The 3pπ level of CB¹⁰⁺ at R = 3 bohr

An electron in ℝ³ has H = −½Δ − 6/r_A − 5/r_B in atomic units, with A and B fixed 3 apart. In ξ = (r_A+r_B)/3 and η = (r_B−r_A)/3, 3pπ has axial angular momentum m = 1, one node in ξ and no node in η. We enclose the 3pπ eigenvalue E.

Bounds are rounded outwards (lower ones down, upper ones up). Gaps and percentages come from the printed numbers, unless stated otherwise.

At R = 0 the level is the 3p state of charge 11, at −121/18. At large R, 3pπ becomes A's n = 3 parabolic state with n₁ = 1, n₂ = 0, at −2.

With E = −(2/9)p², 2r_Ar_B(H−E) splits into
X = −∂(ξ²−1)∂ + 1/(ξ²−1) + p²(ξ²−1) − 33ξ on ξ > 1 and Y = −∂(1−η²)∂ + 1/(1−η²) + p²(1−η²) − 3η on |η| < 1.
Let α be X's second eigenvalue, and β Y's lowest. Both grow with p, and they cancel at the p of 3pπ. So any p and λ with α ≥ λ ≥ −β prove E ≥ −(2/9)p², and the reverse inequalities prove the reverse.

For a lower bound take p = 3.88 and λ = −11, and put ν = 33/2p = 825/194 and x = 7.76(ξ−1). Expand in Laguerre functions, f = √x e^(−x/2) Σ cₖLₖ⁽¹⁾(x), whose squared norms go as the binomials C(k+1,1). X is the diagonal 15.52(k+1) − ν(ν−1) − 33, plus D†D with D = x d/dx + x/2 − 631/194, minus 3.88/(x+15.52). D†D is a sum of squares that link neighbouring k. The last term is −1/4 plus more squares, since f²x/(x+15.52) is the minimum of (f−d)² + xd²/15.52 over a second series d with coefficients dₖ. Dropping the squares that reach k ≥ 3 can only lower X + 11. It leaves a diagonal tail ≥ 25.9 and this form, exact in the proof and rounded here:
−20.56c₀² − 10.08c₁² + 31.43c₂² + (2.753c₀ + 2c₁)² + 2(1.753c₁ + 3c₂)² + 0.25(c₀ − d₀)² + 0.5(c₁ − d₁)² + 0.75(c₂ − d₂)² + 0.03222(d₀ − d₁)² + 0.09665(d₁ − d₂)².
Gaussian elimination, here and below on the exact form, gives the pivots 0.282 (d₀), −13.0 (c₀), 0.625 (d₁), 2.48 (c₁), 0.829 (d₂), 5.37 (c₂). Each negative one counts an eigenvalue under λ, and with one negative pivot, α ≥ −11.

On series Σ (2l+1)uₗPₗ⁽¹⁾(η) of associated Legendre functions, Y − 11 has the form Σ C(l+1,2)[(2l+1)(l²+l−14)uₗ² + 3(l+2)(uₗ−uₗ₊₁)² + 15.0544(l+2)(l+3)(uₗ−uₗ₊₂)²/(2l+3)]. Dropping the squares that reach l ≥ 7 leaves a tail ≥ 42 and this symmetric 6×6 band matrix:
l | diagonal | to l+1 | to l+2 | pivot
1 | 9.131 | −9 | −36.13 | 9.13
2 | 54.04 | −36 | −129.0 | 45.2
3 | 379.2 | −90 | −301.1 | 123
4 | 1514 | −180 | −574.8 | 438
5 | 3436 | −315 | – | 835
6 | 8534 | – | – | 5085
With no negative pivot, β ≥ 11 and E ≥ −(2/9)(3.88)² ≥ −3.346.

For an upper bound keep every square, but set the coefficients with k ≥ 3 or l ≥ 7 to zero, which can only raise α and β. At p = 3.85, λ = −11 and ν = 30/7, X + 11 gives
−20.93c₀² − 11.06c₁² + 29.61c₂² + (2.786c₀ + 2c₁)² + 2(1.786c₁ + 3c₂)² + 3(0.7857c₂)² + 0.25(c₀ − d₀)² + 0.5(c₁ − d₁)² + 0.75(c₂ − d₂)² + 0.03247(d₀ − d₁)² + 0.09740(d₁ − d₂)² + 0.1948d₂²,
with pivots 0.282 (d₀), −13.1 (c₀), 0.626 (d₁), 1.76 (c₁), 1.02 (d₂), −15.2 (c₂), so α < −11. Y − 11 gives Σ C(l+1,2)[(2l+1)(l²+l−14)uₗ² + 3(l+2)(uₗ−uₗ₊₁)² + 14.8225(l+2)(l+3)(uₗ−uₗ₊₂)²/(2l+3)], which is about −2426 at (u₁, u₂, u₃, u₄, u₅, u₆) = (100, 38, 15, 4, 1, 0). So β < 11 and E < −3.293.

Keeping N Laguerre and L Legendre terms, and tuning p, gives these bounds on E. The spreads are the distances between the two bounds on α, and on β, at the true p.
N | L | α spread | β spread | lower | upper | gap/(−E) | time
0 | 0 | – | – | −5.92 | none | – | 6 ms
3 | 2 | 0.03 | 12 | −4.91 | −3.14 | 53% | 7 ms
3 | 4 | 0.03 | 2 | −3.61 | −3.31 | 9.0% | 7 ms
3 | 6 | 0.03 | 0.03 | −3.3306 | −3.3234 | 0.22% | 7 ms
4 | 8 | 2×10⁻⁵ | 0.0002 | −3.324729 | −3.324711 | 0.00054% | 7 ms
4 | 10 | 2×10⁻⁵ | 3×10⁻⁷ | −3.3247132 | −3.3247115 | 5.1×10⁻⁵% | 7 ms
5 | 10 | 1×10⁻⁷ | 3×10⁻⁷ | −3.324712062 | −3.324712017 | 1.4×10⁻⁶% | 7 ms
The first row, with no squares, solves 8p + 16.5/p − 272.25/p² = 34.25. With long cuts but one whole group of squares omitted, the bound is −4.85 without p²(1−η²) (46% too low), −3.81 without D†D (15% too low), −3.48 without 3(1−η) (4.7% too low) and −3.3298 without the differences of the dₖ (0.15% too low).

Uncertified, the eigenfunctions of X and Y for 3pπ have ⟨ξ⟩ = 1.562, ⟨ξ²⟩ = 2.643, ⟨η⟩ = 0.653 and ⟨η²⟩ = 0.502. So ⟨1/r_A⟩ = (2/3)(1.562 + 0.653)/(2.643 − 0.502) = 0.690, ⟨1/r_B⟩ = (2/3)(1.562 − 0.653)/(2.643 − 0.502) = 0.283. Their unrounded values give ⟨−½Δ⟩ = 2.23 and, by the virial theorem, dE/dR = 0.37.

Changing the number of η nodes from 0, cuts that reach a gap of 0.01% before rounding give:
level | ξ, η nodes | p | N | L | E
3pπ | 1, 0 | 3.9 | 4 | 7 | [−3.3250, −3.3247]
4dπ | 1, 1 | 3.6 | 4 | 6 | [−2.9429, −2.9425]
5fπ | 1, 2 | 3.3 | 4 | 8 | [−2.4721, −2.4719]
6gπ | 1, 3 | 2.9 | 5 | 8 | [−1.9139, −1.9138]
7hπ | 1, 4 | 2.5 | 6 | 9 | [−1.3845, −1.3844]